Anticommuting sets for the Majorana–Hubbard model on a strip of six triangles

The γᵢ are Hermitian, with γᵢγⱼ + γⱼγᵢ = 2δᵢⱼ, and act on 16 states, of both fermion parities. A string is a Hermitian product such as iγ₁γ₂, and squares to 1. Enclose the lowest eigenvalue E₀ of
  (a) H = −iγ₁γ₂ + 3iγ₁γ₃ − iγ₂γ₃ + iγ₂γ₄ − iγ₃γ₄ + iγ₃γ₅ − iγ₄γ₅ + iγ₄γ₆ − iγ₅γ₆ + iγ₅γ₇ − iγ₆γ₇ + 3iγ₆γ₈ − iγ₇γ₈ + 2γ₂γ₃γ₄γ₆
  (b) H = iγ₁γ₂ + iγ₁γ₃ + iγ₂γ₃ + iγ₂γ₄ + iγ₃γ₄ + iγ₃γ₅ + iγ₄γ₅ + iγ₄γ₆ + iγ₅γ₆ + iγ₅γ₇ + iγ₆γ₇ + iγ₆γ₈ + iγ₇γ₈ + 3γ₁γ₂γ₄γ₆ + 3γ₂γ₃γ₅γ₆ + 3γ₂γ₄γ₆γ₇

Bounds are rounded outwards (lower ones down, upper ones up). Percentages come from the rounded numbers as printed.

(a) Giving each term its own lowest eigenvalue, E₀ ≥ −19. These terms anticommute:
  iγ₁γ₂ with iγ₁γ₃, iγ₂γ₃, iγ₂γ₄, γ₂γ₃γ₄γ₆
  iγ₁γ₃ with iγ₂γ₃, iγ₃γ₄, iγ₃γ₅, γ₂γ₃γ₄γ₆
  iγ₂γ₃ with iγ₂γ₄, iγ₃γ₄, iγ₃γ₅
  iγ₂γ₄ with iγ₃γ₄, iγ₄γ₅, iγ₄γ₆
  iγ₃γ₄ with iγ₃γ₅, iγ₄γ₅, iγ₄γ₆
  iγ₃γ₅ with iγ₄γ₅, iγ₅γ₆, iγ₅γ₇, γ₂γ₃γ₄γ₆
  iγ₄γ₅ with iγ₄γ₆, iγ₅γ₆, iγ₅γ₇, γ₂γ₃γ₄γ₆
  iγ₄γ₆ with iγ₅γ₆, iγ₆γ₇, iγ₆γ₈
  iγ₅γ₆ with iγ₅γ₇, iγ₆γ₇, iγ₆γ₈, γ₂γ₃γ₄γ₆
  iγ₅γ₇ with iγ₆γ₇, iγ₇γ₈
  iγ₆γ₇ with iγ₆γ₈, iγ₇γ₈, γ₂γ₃γ₄γ₆
  iγ₆γ₈ with iγ₇γ₈, γ₂γ₃γ₄γ₆
A sum Σ aP of mutually anticommuting strings squares to Σ a², so it is at least −√(Σ a²). Splitting the terms into such groups,
  3iγ₁γ₃ − iγ₂γ₃ − iγ₃γ₄ + iγ₃γ₅ ≥ −√(9 + 1 + 1 + 1) = −2√3
  iγ₂γ₄ − iγ₄γ₅ + iγ₄γ₆ ≥ −√(1 + 1 + 1) = −√3
  2γ₂γ₃γ₄γ₆ − iγ₅γ₆ − iγ₆γ₇ + 3iγ₆γ₈ ≥ −√(4 + 1 + 1 + 9) = −√15
  iγ₅γ₇ − iγ₇γ₈ ≥ −√(1 + 1) = −√2
  −iγ₁γ₂ ≥ −1
and E₀ ≥ −1 − √2 − 3√3 − √15 ≥ −11.4834.

Putting a = ⟨P⟩ gives Σ⟨P⟩² ≤ 1 on any such set. These inequalities can be added with weights, even where the sets overlap. The weighted sets
  3 × {iγ₁γ₃, iγ₂γ₃, iγ₃γ₄, iγ₃γ₅}
  2 × {iγ₂γ₄, iγ₃γ₄, iγ₄γ₅, iγ₄γ₆}
  3 × {iγ₁γ₂, iγ₁γ₃, γ₂γ₃γ₄γ₆}
  1 × {iγ₃γ₅, iγ₄γ₅, iγ₅γ₆, iγ₅γ₇}
  1 × {iγ₄γ₆, iγ₅γ₆, iγ₆γ₇, iγ₆γ₈}
  3 × {iγ₅γ₆, iγ₆γ₇, iγ₆γ₈, γ₂γ₃γ₄γ₆}
  1 × {iγ₅γ₇, iγ₆γ₇, iγ₇γ₈}
  2 × {iγ₆γ₇, iγ₆γ₈, iγ₇γ₈}
add up to 3⟨iγ₁γ₂⟩² + 6⟨iγ₁γ₃⟩² + 3⟨iγ₂γ₃⟩² + 2⟨iγ₂γ₄⟩² + 5⟨iγ₃γ₄⟩² + 4⟨iγ₃γ₅⟩² + 3⟨iγ₄γ₅⟩² + 3⟨iγ₄γ₆⟩² + 5⟨iγ₅γ₆⟩² + 2⟨iγ₅γ₇⟩² + 7⟨iγ₆γ₇⟩² + 6⟨iγ₆γ₈⟩² + 3⟨iγ₇γ₈⟩² + 6⟨γ₂γ₃γ₄γ₆⟩² ≤ 16. By Cauchy–Schwarz, with each squared coupling divided by its coefficient in that sum,
  ⟨H⟩² ≤ 16·(1/3 + 9/6 + 1/3 + 1/2 + 1/5 + 1/4 + 1/3 + 1/3 + 1/5 + 1/2 + 1/7 + 9/6 + 1/3 + 4/6) = 11972/105,
so E₀ ≥ −10.6780.

For an upper bound, start from the state with iγ₁γ₃ = iγ₂γ₄ = iγ₅γ₇ = iγ₆γ₈ = −1. With c = cos θ and s = sin θ, U = exp(iθG/2) has U†PU = cP + i·sPG if P anticommutes with G. Apply U in turn for
  G = γ₂γ₃γ₄γ₈, c₁ = 24/25, s₁ = 7/25
  G = iγ₂γ₅, c₂ = 12/13, s₂ = 5/13
  G = iγ₃γ₄, c₃ = 24/25, s₃ = 7/25
  G = iγ₇γ₈, c₄ = 24/25, s₄ = 7/25
Only products of the fixed strings have nonzero means in the starting state, so ⟨iγ₁γ₂⟩ = ⟨iγ₃γ₄⟩ = ⟨iγ₅γ₆⟩ = ⟨iγ₇γ₈⟩ = 0, ⟨iγ₁γ₃⟩ = −c₁c₃ = −576/625, ⟨iγ₂γ₃⟩ = c₂s₃ = 84/325, ⟨iγ₂γ₄⟩ = −c₂c₃ = −288/325, ⟨iγ₃γ₅⟩ = −s₂s₃ = −7/65, ⟨iγ₄γ₅⟩ = s₂c₃ = 24/65, ⟨iγ₄γ₆⟩ = s₁s₃ = 49/625, ⟨iγ₅γ₇⟩ = −c₂c₄ = −288/325, ⟨iγ₆γ₇⟩ = c₁s₄ = 168/625, ⟨iγ₆γ₈⟩ = −c₁c₄ = −576/625, ⟨γ₂γ₃γ₄γ₆⟩ = −s₁c₂ = −84/325. This gives ⟨H⟩ = 3·(−576/625) − 84/325 − 288/325 − 7/65 − 24/65 + 49/625 − 288/325 − 168/625 + 3·(−576/625) + 2·(−84/325) = −2842/325 ≤ −8.7446.

Hence −10.6780 ≤ E₀ ≤ −8.7446, a gap of 22% of the trial energy's depth below the spectrum's mean (at 0). Numerically (uncertified) E₀ ≈ −9.0133, so the lower bound has 86% of the slack. In the numerical ground state the sets have Σ⟨P⟩² ≈ 0.87, 0.90, 0.90, 0.86, 0.85, 0.94, 0.62, 0.88. Equality in the bound would need, among other things, ⟨iγ₄γ₆⟩ ≈ −0.50, ⟨iγ₁γ₂⟩ ≈ 0.50 and ⟨γ₂γ₃γ₄γ₆⟩ ≈ −0.50, where that state has −0.06, 0.08 and −0.31.

(b) Term by term, E₀ ≥ −22. These terms anticommute:
  iγ₁γ₂ with iγ₁γ₃, iγ₂γ₃, iγ₂γ₄, γ₂γ₃γ₅γ₆, γ₂γ₄γ₆γ₇
  iγ₁γ₃ with iγ₂γ₃, iγ₃γ₄, iγ₃γ₅, γ₁γ₂γ₄γ₆, γ₂γ₃γ₅γ₆
  iγ₂γ₃ with iγ₂γ₄, iγ₃γ₄, iγ₃γ₅, γ₁γ₂γ₄γ₆, γ₂γ₄γ₆γ₇
  iγ₂γ₄ with iγ₃γ₄, iγ₄γ₅, iγ₄γ₆, γ₂γ₃γ₅γ₆
  iγ₃γ₄ with iγ₃γ₅, iγ₄γ₅, iγ₄γ₆, γ₁γ₂γ₄γ₆, γ₂γ₃γ₅γ₆, γ₂γ₄γ₆γ₇
  iγ₃γ₅ with iγ₄γ₅, iγ₅γ₆, iγ₅γ₇
  iγ₄γ₅ with iγ₄γ₆, iγ₅γ₆, iγ₅γ₇, γ₁γ₂γ₄γ₆, γ₂γ₃γ₅γ₆, γ₂γ₄γ₆γ₇
  iγ₄γ₆ with iγ₅γ₆, iγ₆γ₇, iγ₆γ₈, γ₂γ₃γ₅γ₆
  iγ₅γ₆ with iγ₅γ₇, iγ₆γ₇, iγ₆γ₈, γ₁γ₂γ₄γ₆, γ₂γ₄γ₆γ₇
  iγ₅γ₇ with iγ₆γ₇, iγ₇γ₈, γ₂γ₃γ₅γ₆, γ₂γ₄γ₆γ₇
  iγ₆γ₇ with iγ₆γ₈, iγ₇γ₈, γ₁γ₂γ₄γ₆, γ₂γ₃γ₅γ₆
  iγ₆γ₈ with iγ₇γ₈, γ₁γ₂γ₄γ₆, γ₂γ₃γ₅γ₆, γ₂γ₄γ₆γ₇
  iγ₇γ₈ with γ₂γ₄γ₆γ₇
  γ₁γ₂γ₄γ₆ with γ₂γ₄γ₆γ₇
Grouping the terms,
  iγ₁γ₃ + iγ₂γ₃ + iγ₃γ₅ ≥ −√(1 + 1 + 1) = −√3
  iγ₂γ₄ + iγ₃γ₄ + iγ₄γ₅ + iγ₄γ₆ + 3γ₂γ₃γ₅γ₆ ≥ −√(1 + 1 + 1 + 1 + 9) = −√13
  3γ₁γ₂γ₄γ₆ + iγ₅γ₆ + 3γ₂γ₄γ₆γ₇ + iγ₆γ₈ ≥ −√(9 + 1 + 9 + 1) = −2√5
  iγ₅γ₇ + iγ₆γ₇ + iγ₇γ₈ ≥ −√(1 + 1 + 1) = −√3
  iγ₁γ₂ ≥ −1
and E₀ ≥ −1 − 2√3 − 2√5 − √13 ≥ −12.5418.

The weighted sets
  2 × {iγ₁γ₃, iγ₂γ₃, iγ₃γ₄, iγ₃γ₅}
  3 × {iγ₁γ₂, iγ₁γ₃, γ₂γ₃γ₅γ₆}
  1 × {iγ₁γ₂, iγ₂γ₄, γ₂γ₃γ₅γ₆}
  3 × {iγ₂γ₄, iγ₃γ₄, iγ₄γ₅, iγ₄γ₆, γ₂γ₃γ₅γ₆}
  1 × {iγ₃γ₅, iγ₄γ₅, iγ₅γ₆, iγ₅γ₇}
  4 × {iγ₂γ₃, iγ₃γ₄, γ₁γ₂γ₄γ₆, γ₂γ₄γ₆γ₇}
  2 × {iγ₄γ₅, iγ₅γ₆, γ₁γ₂γ₄γ₆, γ₂γ₄γ₆γ₇}
  3 × {iγ₄γ₆, iγ₆γ₇, iγ₆γ₈, γ₂γ₃γ₅γ₆}
  4 × {iγ₅γ₆, iγ₆γ₈, γ₁γ₂γ₄γ₆, γ₂γ₄γ₆γ₇}
  1 × {iγ₅γ₇, iγ₆γ₇, iγ₇γ₈}
  2 × {iγ₅γ₇, iγ₇γ₈, γ₂γ₄γ₆γ₇}
add up to 4⟨iγ₁γ₂⟩² + 5⟨iγ₁γ₃⟩² + 6⟨iγ₂γ₃⟩² + 4⟨iγ₂γ₄⟩² + 9⟨iγ₃γ₄⟩² + 3⟨iγ₃γ₅⟩² + 6⟨iγ₄γ₅⟩² + 6⟨iγ₄γ₆⟩² + 7⟨iγ₅γ₆⟩² + 4⟨iγ₅γ₇⟩² + 4⟨iγ₆γ₇⟩² + 7⟨iγ₆γ₈⟩² + 3⟨iγ₇γ₈⟩² + 10⟨γ₁γ₂γ₄γ₆⟩² + 10⟨γ₂γ₃γ₅γ₆⟩² + 12⟨γ₂γ₄γ₆γ₇⟩² ≤ 26. By Cauchy–Schwarz,
  ⟨H⟩² ≤ 26·(1/4 + 1/5 + 1/6 + 1/4 + 1/9 + 1/3 + 1/6 + 1/6 + 1/7 + 1/4 + 1/4 + 1/7 + 1/3 + 9/10 + 9/10 + 9/12) = 17407/126,
so E₀ ≥ −11.7538.

For an upper bound, start from the state with iγ₁γ₄ = 1, iγ₃γ₅ = iγ₂γ₆ = iγ₇γ₈ = −1. Apply U in turn for
  G = iγ₁γ₇, c₁ = 4/5, s₁ = −3/5
  G = γ₁γ₃γ₅γ₆, c₂ = 15/17, s₂ = 8/17
  G = γ₃γ₄γ₅γ₆, c₃ = 15/17, s₃ = 8/17
  G = iγ₃γ₆, c₄ = 24/25, s₄ = −7/25
Then ⟨iγ₁γ₂⟩ = −s₂ = −8/17, ⟨iγ₁γ₃⟩ = c₁c₂s₃s₄ = −672/7225, ⟨iγ₂γ₃⟩ = c₂c₃s₄ = −63/289, ⟨iγ₂γ₄⟩ = −c₂s₃ = −120/289, ⟨iγ₃γ₄⟩ = −c₁s₂s₄ = 224/2125, ⟨iγ₃γ₅⟩ = −c₄ = −24/25, ⟨iγ₄γ₅⟩ = ⟨iγ₅γ₇⟩ = 0, ⟨iγ₄γ₆⟩ = −c₁s₂c₄ = −768/2125, ⟨iγ₅γ₆⟩ = s₄ = −7/25, ⟨iγ₆γ₇⟩ = s₁s₃c₄ = −576/2125, ⟨iγ₆γ₈⟩ = s₁s₂c₃c₄ = −1728/7225, ⟨iγ₇γ₈⟩ = −c₁ = −4/5, ⟨γ₁γ₂γ₄γ₆⟩ = −c₁c₄ = −96/125, ⟨γ₂γ₃γ₅γ₆⟩ = −c₂c₃ = −225/289, ⟨γ₂γ₄γ₆γ₇⟩ = s₁c₂c₄ = −216/425. This gives ⟨H⟩ = −8/17 − 672/7225 − 63/289 − 120/289 + 224/2125 − 24/25 − 768/2125 − 7/25 − 576/2125 − 1728/7225 − 4/5 + 3·(−96/125) + 3·(−225/289) + 3·(−216/425) ≤ −10.1673.

Hence −11.7538 ≤ E₀ ≤ −10.1673, a gap of 16% of the trial energy's depth below the spectrum's mean (at 0). Numerically E₀ ≈ −10.6488, so the lower bound has 70% of the slack. In the ground state the sets have Σ⟨P⟩² ≈ 0.98, 0.82, 0.90, 0.94, 0.95, 0.91, 0.92, 0.86, 0.92, 0.70, 0.94. Equality in the bound would need, among other things, ⟨iγ₅γ₇⟩ ≈ −0.55, ⟨iγ₆γ₇⟩ ≈ −0.55 and ⟨iγ₄γ₅⟩ ≈ −0.37, where that state has −0.20, −0.28 and −0.12.